Bounds on the addition energy of a Möbius ladder with 4 rungs in the Hubbard model

The eight sites have one orbital each, and the 12 bonds are 1–2–…–8, 1–5, 1–8, 2–6, 3–7 and 4–8. The Hamiltonian is H = −t Σ hᵢⱼ + U Σ nᵢ↑nᵢ↓, where hᵢⱼ = Σσ (c†ᵢσ cⱼσ + h.c.) hops along a bond. Here t = −1 and U = 4, so energies are in units of |t|.

E(N) is the lowest energy of this finite lattice model with N electrons and any spin. We bound Δ = E(7) + E(5) − 2E(6).

Bounds are rounded outwards (lower ones down, upper ones up). Differences and percentages come from the printed numbers.

The one-electron levels are −2.4142 (twice), −1, 0.4142 (twice), 1 (twice) and 3, so six free electrons close a shell below a gap of 1.4142.

energy | N = 5 | N = 6 | N = 7 | second difference
free electrons | −10.6568 | −11.6568 | −11.2426 | 1.4142
least interaction energy | 0 | 0 | 0 | 0
best determinant found (upper bounds) | −7.656 | −7.214 | −5.839 | 0.933
Lanczos vector (upper bounds) | −8.543 | −8.510 | −6.971 | 1.506

The Lanczos vectors have spins 1/2, 0 and 1/2. To prove Δ > 0, lower bounds on E(5) and E(7) must add up to more than 2×(−8.510) = −17.020. For each N we minimize ⟨H⟩ over moments for which ⟨A†B⟩ is a positive semidefinite matrix and ⟨A†(Σnᵢ − N)⟩ = 0, averaging over the 16 permutations of the sites that preserve H, and verify the dual solution in interval arithmetic. For N = 5 and 7 every multiplet has a member with total Sᶻ = ½, so that is fixed too. Rung 0 draws A and B from 1, cᵢσ, nᵢ, nᵢ↑nᵢ↓, cᵢ↑cᵢ↓ and the spins Sᵢ, and each later rung adds a family, all together with adjoints, spin-rotated images and i ↔ j.

rung | added | most moments | seconds | E(5) ≥ | E(6) ≥ | E(7) ≥ | Δ ≥ | Δ ≤
0 | – | 43 | 0.2 | −10.657 | −11.657 | −11.243 | −4.880 | 7.800
1 | nᵢ↓cᵢ↑ on the 8 sites | 59 | 0.2 | −9.089 | −9.085 | −8.112 | −0.181 | 2.656
2 | Sᶻᵢcⱼ↑ + S⁻ᵢcⱼ↓ on the 12 bonds | 141 | 0.5 | −8.797 | −8.763 | −7.561 | 0.662 | 2.012
3 | Sᶻᵢcₖ↑ + S⁻ᵢcₖ↓ on the 16 pairs i, k two bonds apart | 329 | 1.8 | −8.687 | −8.614 | −7.270 | 1.063 | 1.714
4 | c†c and cc on all 28 pairs (the D, Q and G conditions) | 489 | 4.0 | −8.625 | −8.595 | −7.229 | 1.166 | 1.676
5 | c†ⱼ↓cᵢ↑cᵢ↓ on the 12 bonds | 640 | 5.5 | −8.610 | −8.584 | −7.193 | 1.217 | 1.654
6 | nᵢcⱼ↑ on the 12 bonds | 833 | 7.9 | −8.597 | −8.570 | −7.187 | 1.236 | 1.626

Rung 2 is the first to prove Δ > 0. By the last, six electrons are favoured over both 5 and 7 for every chemical potential between −8.510 + 8.597 = 0.087 and −7.187 + 8.510 = 1.323. Rung 3 shows that the determinants' 0.933 is too low. The last brackets on the three energies are 0.054, 0.060 and 0.216 wide, which makes that on Δ 0.390 wide, or 26% of the trial states' |Δ|.

Rung 6 gives these bounds when it is told less about the sector.

rung 6 with | E(5) ≥ | E(6) ≥ | E(7) ≥ | Δ ≥ | Δ ≤
no condition on Sᶻ | −8.630 | −8.570 | −7.222 | 1.168 | 1.626
only ⟨Σnᵢ⟩ = N | −8.633 | −8.571 | −7.226 | 1.161 | 1.628

These are some of the last rung's uncertified moments, with the symmetry-averaged trial states' in brackets.

moment | N = 5 | N = 6 | N = 7
⟨n₁⟩ | 0.625 (0.625) | 0.750 (0.750) | 0.875 (0.875)
Σ⟨nᵢ↑nᵢ↓⟩ | 0.318 (0.346) | 0.484 (0.514) | 0.605 (0.680)

Around other electron numbers, rung 6 gives:

N | E(N) ≥ | E(N) ≤ | Δ ≥ | trial Δ | Δ ≤
2 | −4.829 | −4.828 | – | – | –
3 | −6.637 | −6.636 | 0.060 | 0.076 | 0.078
4 | −8.383 | −8.368 | 1.502 | 1.557 | 1.587
5 | −8.597 | −8.543 | 0.133 | 0.208 | 0.316
6 | −8.570 | −8.510 | 1.236 | 1.506 | 1.626
7 | −7.187 | −6.971 | −0.133 | 0.154 | 0.586
8 | −5.505 | −5.278 | 0.585 | 1.227 | 1.681
9 | −2.784 | −2.358 | −0.294 | 0.134 | 0.986
10 | 0.495 | 0.696 | – | – | –